Is Seidl's plan optimal for three particles with a Gaussian repulsion?

On a continuous line, the unit cells from x = 0 to 9 have constant densities ρ = A 0.15, B 0.25, C 0.4, D 0.45, E 0.5, F 0.45, G 0.4, H 0.25, J 0.15. Pairs at distance d repel with w = exp(−d²/9). V is the least mean repulsion of any plan, a joint distribution of the 3 positions with density ρ.

Bounds on V are rounded outwards (lower ones down, upper ones up), and percentages come from the printed numbers. Numbers after “at least” are rounded down, and those after “within” up, as is the constant κ.

With ∫xρ = 13.5 and ∫x²ρ = 74.400, the mean d² of a pair is at most (74.400 − 182.25/3) = 13.65, which would need a fixed centre of mass. As w is falling and convex in d², V ≥ 0.658.

The running totals of ρ are 0.15, 0.4, 0.8, 1.25, 1.75, 2.2, 2.6, 2.85, 3. Seidl's plan puts particles where they reach t, t + 1 and t + 2, for t uniform in (0, 1), moving linearly through
t | positions | repulsion, at the unrounded positions
0 | 0, 3.44, 5.56 | 0.909
0.15 | 1, 3.78, 5.89 | 1.104
0.2 | 1.2, 3.89, 6 | 1.135
0.25 | 1.4, 4, 6.13 | 1.161
0.4 | 2, 4.3, 6.5 | 1.245
0.6 | 2.5, 4.7, 7 | 1.245
0.75 | 2.88, 5, 7.6 | 1.161
0.8 | 3, 5.11, 7.8 | 1.135
0.85 | 3.11, 5.22, 8 | 1.104
1 | 3.44, 5.56, 9 | 0.909
Integrating over t gives V ≤ 1.136861. The plan would be optimal if w were convex in d, but w is concave below d ≈ 2.12. The tangent at d = 3.37 stays under w down to 0, and using it on that stretch makes w convex and gives V ≥ 1.054781. The two differ because neighbours come within 2.12.

A plan on cell centres becomes a continuous one, with the same distances, when all particles slide together across their cells. This one gives V ≤ 1.169:
probability | cells | d | repulsion, rounded
0.1 | ADF | 3, 5, 2 | 0.368 + 0.062 + 0.641 = 1.071
0.05 | ADG | 3, 6, 3 | 0.368 + 0.018 + 0.368 = 0.754
0.15 | BEG | 3, 5, 2 | 0.368 + 0.062 + 0.641 = 1.071
0.1 | BFF | 4, 4, 0 | 0.169 + 0.169 + 1.000 = 1.338
0.2 | CEG | 2, 4, 2 | 0.641 + 0.169 + 0.641 = 1.451
0.15 | CEH | 2, 5, 3 | 0.641 + 0.062 + 0.368 = 1.071
0.05 | CFJ | 3, 6, 3 | 0.368 + 0.018 + 0.368 = 0.754
0.1 | DDH | 0, 4, 4 | 1.000 + 0.169 + 0.169 = 1.338
0.1 | DFJ | 2, 5, 3 | 0.641 + 0.062 + 0.368 = 1.071

For a lower bound, take any plan and round each coordinate up or down at random, independently and without bias, to a mesh of spacing h. That adds a variance of h²/6 on average, so if w″ ≤ κ the repulsion rises by at most κh²/6 for each pair, or κh²/2 in all. Here w″ peaks at d² = 13.5, and κ = 0.0992 suffices. Whatever the plan, each cell's weight goes equally to its ends, giving node occupations m. So for any potential u on the nodes, the rounded plan costs at least the mesh bound, Σmu + min(repulsion − Σu), minimized over all their configurations. For h = 1, with an optimal u rounded:
x = 0, 1, 2, 3, 4, 5, 6, 7, 8, 9: m = 0.075, 0.2, 0.325, 0.425, 0.475, 0.475, 0.425, 0.325, 0.2, 0.075; u = 0, 0.243, 0.603, 0.964, 1.057, 1.057, 0.964, 0.603, 0.243, 0
Rounded down, Σmu is 2.3127 and the minimum is −1.1930, with particles at 2, 6 and 6.

Finer meshes, with upper bounds from sliding plans across cells of side h (the best of which stands for V in gap/V), give
h | nodes | mesh bound | κh²/2, rounded up | V ≥ | V ≤ | gap/V | time
1 | 10 | 1.119 | 0.050 | 1.069 | 1.169 | 8.8% | 0.01 s
1/2 | 19 | 1.1292 | 0.0124 | 1.1168 | 1.1390 | 2.0% | 0.01 s
1/4 | 37 | 1.1310 | 0.0031 | 1.1279 | 1.1331 | 0.46% | 0.03 s
1/8 | 73 | 1.13124 | 0.00078 | 1.13046 | 1.13176 | 0.11% | 0.08 s
1/16 | 145 | 1.13129 | 0.00020 | 1.13109 | 1.13145 | 0.032% | 0.5 s
1/32 | 289 | 1.131320 | 0.000049 | 1.131271 | 1.131355 | 0.0074% | 3 s

In the finest mesh plan, particles can coincide, and the centre of mass has variance 0.51, against 0.65 in Seidl's. A particle's mean distance to its nearest neighbour, by its cell, is (uncertified)
cell | A | B | C | D | E | F | G | H | J
Seidl's plan | 3.11 | 2.55 | 2.20 | 2.11 | 2.19 | 2.11 | 2.20 | 2.55 | 3.11
mesh plan | 3.28 | 2.92 | 2.27 | 1.45 | 2.19 | 1.45 | 2.27 | 2.92 | 3.28

The best of these bounds are 1.131271 ≤ V ≤ 1.131355, so Seidl's plan is too high by at least 0.48%. Changing the range in w = exp(−d²/s), and taking the better of the mesh h = 1/16 and the bounds from Seidl's plan:
s | V ≥ | V ≤ | Seidl's plan | which is
1 | 0.01210 | 0.01211 | 0.01211 | optimal, as the tangent at d = 1.13 leaves w unchanged at all its distances
4 | 0.50098 | 0.50132 | 0.50132 | within 0.068%, but not proved optimal
25 | 1.9162 | 1.9165 | 1.9806 | too high by at least 3.3%
81 | 2.5680 | 2.5682 | 2.6109 | too high by at least 1.6%